An acceptor in a spherical valence band without spin–orbit coupling under uniaxial strain

The Luttinger parameters are γ₁ = 1 and γ₂ = γ₃ = −0.2. With spin-1 matrices J, in effective atomic units, H = 0.1p² + 0.6(p·J)² + 0.25J_z² − 1/r. Enclose E, the lowest level with F_z = L_z + J_z = 0 and odd parity, in the 3D continuum.

Bounds are rounded outwards (lower ones down, upper ones up), and each ε up to which W ≥ 0 is proved is rounded down. Gaps and percentages come from the printed numbers.

The bands' inverse masses are 1.4 and 0.2. At p = 0 the states J_z = 1, 0, −1 have energies 0.25, 0 and 0.25, so the lowest edge is E₀ = 0. The kinetic energy is ½p·Gp for a 9×9 matrix G, whose symmetric choice has eigenvalues −1, 0.8 (×5) and 2 (×3). The momenta commute, so 0.6iε_abc J_c can be added to G_ab for free, which makes them 0.2 (×6) and 2.6 (×3).

The kinetic energy is at least 0.1p², and the sector's lowest Coulomb level has n = 2, so E ≥ −1/(2·0.2·2²) ≥ −0.6250. From above, the trial function r e^(−λr) with nℓ, m, spin = 2p, 0, 0 has ⟨H⟩ = 0.34λ² − 0.5λ, and λ = 0.74 gives E ≤ −0.1838.

To prove E ≥ ε, show that H − ε has no negative eigenvalue. For a share t of the kinetic energy, write H − ε = [t(p² + λ²)/2 − 1/r] + W. The bracket is diagonal in the Sturmians, which are Coulomb functions with the common exponent λ and ⟨1/r⟩ = 1. Its entries are tλn − 1, with n = radial nodes + ℓ + 1, so only the first few are negative. W is a sum of squares ‖Xψ‖². Projecting each Xψ on a few Sturmians can only lower it, and leaves a finite matrix (Bazley–Fox).

Now every square is projected on n ≤ N + 1 and ℓ ≤ max ℓ + 1. The upper bound is Rayleigh–Ritz's on n ≤ N, with its own λ, and both are checked in interval arithmetic.
N | max ℓ | functions | λ | t | lower | upper | gap/binding | seconds, given λ
2 | 1 | 3 | 2.2 | 0.198 | −0.4976 | −0.464 | 0.069 | 0.1
3 | 2 | 6 | 2.2 | 0.198 | −0.4909 | −0.469 | 0.045 | 0.1
4 | 3 | 12 | 2.2 | 0.199 | −0.48904 | −0.48795 | 0.0022 | 0.2
6 | 5 | 27 | 2.2 | 0.199 | −0.488823 | −0.488725 | 2.0e-4 | 0.2
8 | 6 | 45 | 2.2 | 0.199 | −0.488797 | −0.488773 | 4.9e-5 | 0.2
11 | 7 | 84 | 2.2 | 0.199 | −0.4887880 | −0.4887832 | 9.8e-6 | 0.2
15 | 8 | 132 | 2.2 | 0.199 | −0.48878553 | −0.48878453 | 2.0e-6 | 0.3
21 | 9 | 240 | 2.2 | 0.199 | −0.48878486 | −0.48878464 | 4.5e-7 | 0.5
The binding energy obeys 0.48878464 ≤ −E ≤ 0.48878486, and relative gaps use its lower end. The earlier lower bound falls short of the best upper one by 28% (heaviest mass).

At N = 8 and ε = −0.488797, W = ½p·(G − 0.199)p + diag(0.257217, 0.007217, 0.257217).

At N = 8 and λ = 2.2, a small t leaves more Sturmians with tλn < 1, and a large t makes W ≥ 0 fail sooner:
t | 1/(tλ) | W ≥ 0 is proved up to ε = | lower
0.02 | 22.7 | −0.0484 | none found
0.05 | 9.09 | −0.1210 | −0.4911
0.1 | 4.55 | −0.2420 | −0.48960
0.19 | 2.39 | −0.4598 | −0.488840
0.199 | 2.28 | −0.4816 | −0.488797

The best Ritz function's moments (uncertified), with the first trial's in brackets, are ⟨1/r⟩ ≈ 1.19 (0.370), ⟨r⟩ ≈ 1.08 (3.38), ⟨p²⟩ ≈ 5.82 (0.548) and ⟨J_z²⟩ ≈ 0.416 (0). The weights of ℓ = 1, 3 and 5 are 0.9678, 0.0320 and 2.0e-4.

Other levels, bounded the same way:
sector | level | lower | upper | level − E ≥ | ≤
F_z = 1, even | 1 | −0.79106 | −0.79086 | −0.30228 | −0.30207
F_z = 0, even | 1 | −0.96656 | −0.96642 | −0.47778 | −0.47763
F_z = 1, odd | 1 | −0.22565 | −0.22562 | 0.26313 | 0.26317

The sector's lowest level of H + gJ_z² is concave in g, and its slope is the mean ⟨J_z²⟩. So the chords between lower bounds at ±g and E ≤ −0.48878464 enclose that mean.
g | lower at g | lower at −g | mean ≥ | ≤
0.07 | −0.46207731 | −0.52041926 | 0.381 | 0.452
0.007 | −0.48590009 | −0.49171977 | 0.4120 | 0.4194
0.0008 | −0.48845323 | −0.48911776 | 0.4142 | 0.4164